A one-dimensional complex A₂B with contact forces

The real line holds two bosons A of mass 5 and charge −1 and one particle B of mass 3 and charge 4. H = Σpᵢ²/2mᵢ + Σgᵢⱼδ(xᵢ − xⱼ) over three pairs (ħ = 1), with the charges' products g(AA) = 1 and g(AB) = −4. Is A₂B stable, and where is the bottom E of its spectrum?

Decimal bounds, including those on the margin of stability, are rounded outwards (lower ones down, upper ones up). Percentages come from the printed bounds.

A pair of reduced mass μ has the cusp exp(−κ|x|), with κ = −μg: κ(AA) = −1 × 5/2 = −5/2 and κ(AB) = 4 × 15/8 = 15/2. So AB is bound at −½ × 15/2 × 4 = −15.

Hall–Post: the internal kinetic energy is the sum of the pairs' relative ones with weights (mᵢ + mⱼ)/13, and each weight divides that pair's energy. Dropping the AA repulsion leaves E ≥ −2 × 15/(8/13) = −195/4 = −48.7500.

Barta: E is at least the least Hψ/ψ of any positive ψ. The product ψ of the three cusps cancels every δ, and decays in each gap at the rate a = Σκ of the pairs spanning it. With vᵢ = −∂ᵢ ln ψ/mᵢ, the two orderings up to reflection have
ordering | a | v | Hψ/ψ = −Σ½mv² | probability
AAB | 5, 15 | −1, −2, 5 | −5/2 − 10 − 75/2 = −50 | 2/5
ABA | 5, 5 | −1, 0, 1 | −5/2 − 5/2 = −5 | 3/5
The least value, in AAB, proves E ≥ −50. The probabilities go as 1/Πa, halved for ABA with no separate mirror image, and averaging gives E ≤ −23.

The v need not be a gradient. Squaring ∂ᵢ + mᵢvᵢ proves E ≥ −max Σ½mv² whenever the separation speeds of two neighbours, before and after their exchange, add up to at least −2g: −2 for AA and 8 for AB. The optimum rounds to this, with v reversed and negated in mirror images.
ordering | v | Σ½mv²
AAB | −0.66, −1.66, 3.87 | 30.44335
ABA | −2.47, 0, 2.47 | 30.5045
In AAB, for instance, AA has 2 × (−1) = −2 and AB has 5.53 + 2.47 = 8 with ABA. Hence E ≥ −30.5045.

For an upper bound, let the rate in a gap depend freely on the two groups that it separates: a = 7.9 for A–AB and 13.3 for B–A₂.
ordering | probability | v | Σ½mv² | contacts Σga
AAB | 0.5430 | −1.58, −1.08, 133/30 | 38.64 | 7.9 − 53.2 = −45.3
ABA | 0.4570 | −1.58, 0, 1.58 | 12.48 | −31.6 − 31.6 = −63.2
The unrounded entries give E ≤ −26.7971, and sums of 3, 8 and 24 such functions, with identical particles told apart and then symmetrized, give −27.5721, −27.7498 and −27.8013 (0.40 s).

Against E ≤ −27.8013, relative gaps are 75% for Hall–Post, 80% for Barta and 9.6% for the unrounded v, whose bound is −30.4630 (4 ms). Dropping the AA repulsion lowers that to −33.697. Uncertified, the optimum's multipliers (and the trial state) give probability 0.680 (0.584) to AAB and 0.320 (0.416) to ABA, while ⟨δ⟩ is 2.25 (3.84) for AA and 7.90 (7.43) for AB.

Thresholds are −15 for A + AB and 0 for B + A₂. So A₂B is stable, by at least 12.8013 and at most 15.4630, against A + AB.